Is there a gap in a qutrit chain with the moves 01 ↔ 20, 02 ↔ 10 and 21 ↔ 22?

Each site of an infinite chain has the states |0⟩, |1⟩, |2⟩, and H = Σhᵢ, where hᵢ acts on 2 consecutive sites as P₁ + P₂ + P₃ + P₄, with orthogonal projectors on
P₁: |01⟩ − 2|20⟩
P₂: |02⟩ − |10⟩
P₃: 2|21⟩ + |22⟩
P₄: |11⟩
Bound Δ, the infimum of the positive spectrum over all finite defects and domain walls between zero-energy states.

All bounds are rounded outwards (lower ones down, upper ones up). The percentage width comes from the printed bounds, as does the percentage after “at least”, which is rounded down.

The moves conserve the count N(1) + N(2). Up to period 3, the repeating pattern on which no term acts is 0.

Upper bounds. H maps a finite defect in such patterns only to other shapes and positions of it, and any positive level among these is at least Δ (z is the Bloch phase per step, tried at ±1). A search of hundreds of defects for low levels gave this example:
- …000 1 000… and …000 2 000… form a closed class, which travels in steps of 2. On it 10H = [[7,−4−5z⁻¹], [−4−5z,13]]. At z = 1 the lowest level is (10 − 3√10)/10 ≤ 0.0513168.

On 3 sites, h₁+h₂ splits the strings on which it acts into connected classes:
001 020 100: [[2,−4,0], [−4,13,−5], [0,−5,5]]/10, characteristic polynomial x(5x² − 10x + 3), eigenvalues 0, (5 − √10)/5, (5 + √10)/5
002 010 200: [[5,−5,0], [−5,7,−4], [0,−4,8]]/10, characteristic polynomial x(10x² − 20x + 9), eigenvalues 0, (10 − √10)/10, (10 + √10)/10
011 012 201 202 210 220: [[12,0,−4,0,0,0], [0,2,0,−4,0,0], [−4,0,10,0,0,−4], [0,−4,0,13,−5,0], [0,0,0,−5,13,4], [0,0,−4,0,4,10]]/10, characteristic polynomial 625x⁶ − 3750x⁵ + 8550x⁴ − 9200x³ + 4665x² − 930x + 32, eigenvalues 0.0429, 0.395, 0.805, 1.20, …
021 022 101 102 110 120: [[13,4,−5,0,0,0], [4,7,0,−5,0,0], [−5,0,7,0,0,−4], [0,−5,0,10,−5,0], [0,0,0,−5,15,0], [0,0,−4,0,0,8]]/10, characteristic polynomial (2x² − 4x + 1)(100x⁴ − 400x³ + 515x² − 230x + 16), eigenvalues 0.0845, (2 − √2)/2, 0.891, 1.11, …
111: 2
112: 1
121 122: [[4,2], [2,1]]/5, eigenvalues 0, 1
211 212 221 222: [[9,0,2,0], [0,4,0,2], [2,0,5,2], [0,2,2,2]]/5, characteristic polynomial 125x⁴ − 500x³ + 625x² − 250x + 4, eigenvalues 0.0167, 0.818, 1.18, 1.98

Lower bounds. Let εₘ be the least nonzero level of m consecutive terms with open ends. Terms more than 1 apart commute, so their products are ≥ 0, and ‖h‖ ≤ 1. Squaring the block and adding its translates, as Knabe did, then gives Δ ≥ (mεₘ − 1)/(m − 1), which no length below makes positive. More flexibly, a semidefinite program makes Σᵢⱼhᵢhⱼ/(m − |i − j|) − γΣhᵢ/m + Y⊗1 − 1⊗Y ≥ 0 on the block, where Y acts on the excited states of m − 1 terms, within each class of strings that they connect. Over all translates Y cancels and only distant products are missing, so H² ≥ γH and Δ ≥ γ.
m | largest matrix | εₘ ≥ | in the class of | unknowns in Y | γ | seconds
2 | 6 | 0.0166 | 211 | 4 | fails (≈ −0.87) | 0.02
3 | 16 | 0.0166 | 1211 | 61 | fails (≈ −0.0028) | 0.04
4 | 40 | 0.0290 | 12111 | 491 | 0.0513166 | 0.2
5 | 120 | 0.0391 | 000011 | – | not run | 0.05

What mattered at m = 4. Each version of that inequality is limited by a worst block state (uncertified), whose products at distance 0, 1, … add up to about the best γ, in units of its energy. With Y = 0 it has ≈0, 26, 53, 21% of its energy on successive terms, whereas Y forces equal shares.
version | % of its energy in the leading parts of h | products by distance | γ
Y = 0 | P₃: 61, P₄: 39 | 1.000, −1.334, 0.062, ≈0 | none
no products beyond distance 1 | P₃: 60, P₄: 40 | 1.000, −1.038 | none
full | P₁: 50, P₂: 50 | 1.0000, −0.9487, ≈0, ≈0 | 0.0513166

So 0.0513166 ≤ Δ ≤ 0.0513168, a width of under 0.001% of the upper bound. The level ε₅ ≤ 0.0392, with 1, 2, 12, 55, 30% of its energy on successive terms, lies at least 23% below Δ: the ends put it inside the bulk gap.